Onsager's bound for 30 line charges in a round harmonic trap

30 classical line charges (or point vortices) move in a plane: 12 of kind A (charge q = 1), 10 of kind B (charge q = 2) and 8 of kind C (charge q = 3). A pair at distance r has the energy −qq′ ln r, and the trap gives each particle qρ²/2, where ρ is its distance from the centre. Enclose the lowest energy E₀.

Bounds are rounded outwards (lower ones down, upper ones up). Gaps come from the printed bounds.

Onsager's idea is to smear each charge over a disc of radius a. By Newton's theorem that can only lower the repulsions, and it adds the self-energy q²(1/8 − ½ ln a). The result is a charged fluid, whose energy is convex in its density, so it can't lie below the fluid's equilibrium.

The fluid. A layer that encloses the charge y balances at ρ² = y, and adds (y/2)(1 − ln y) per unit charge, whose integral is y²(3/8 − ¼ ln y). Here y runs from 0 to 56, so ρ runs from 0 to 7.4833 and the energy is −1979.876.

Smearing also raises a particle's trap energy by (1/4)qa². The two costs are least at a² = q, when the disc has the fluid's density, and then total q²(3/8 − ½ ln a). The table uses the unrounded a.
kind | a | cost each | cost in all
A | 1 | 0.375 | 4.500
B | 1.4142 | 0.80685 | 8.069
C | 1.7321 | 0.90312 | 7.225
Subtracting 19.794 gives E₀ ≥ −1999.670.

The best of 300 numerical descents gives −1999.670 ≤ E₀ ≤ −1999.295. Its particles lie at these ρ:
kind | fluid | crystal | 2a | median distance to the nearest particle of any kind
A | 0.00–7.48 | 1 at 1.61, 1 at 3.25, 2 at 3.90–3.92, 1 at 4.94, 7 at 6.59–6.69 | 2.00 | 1.83
B | 0.00–7.48 | 1 at 1.80, 1 at 3.67, 2 at 4.16–4.47, 6 at 6.17–6.33 | 2.83 | 2.17
C | 0.00–7.48 | 1 at 1.30, 2 at 3.24–3.36, 1 at 4.10, 4 at 5.93–6.03 | 3.46 | 2.60

Overlapping discs account for 13.1% of the gap (uncertified, from unrounded values): 6 AA pairs within 2.00, the closest at 1.63 (1.2%); 13 AB pairs within 2.41, the closest at 2.02 (2.8%); 12 AC pairs within 2.73, the closest at 2.40 (1.4%); 6 BB pairs within 2.83, the closest at 2.47 (1.3%); 14 BC pairs within 3.15, the closest at 2.77 (5.6%) and 7 CC pairs within 3.46, the closest at 3.16 (0.8%). The rest is the smeared crystal's energy above the fluid's. Relative to Σq² = 124, the gap is 0.30%. Other shapes, each at its best size, do no better:
smearing | lower bound | gap
hollow rings | −2005.66 | 5.1%
Gaussian clouds | −2002.07 | 2.2%
discs of one radius, 1.488 | −2001.74 | 2.0%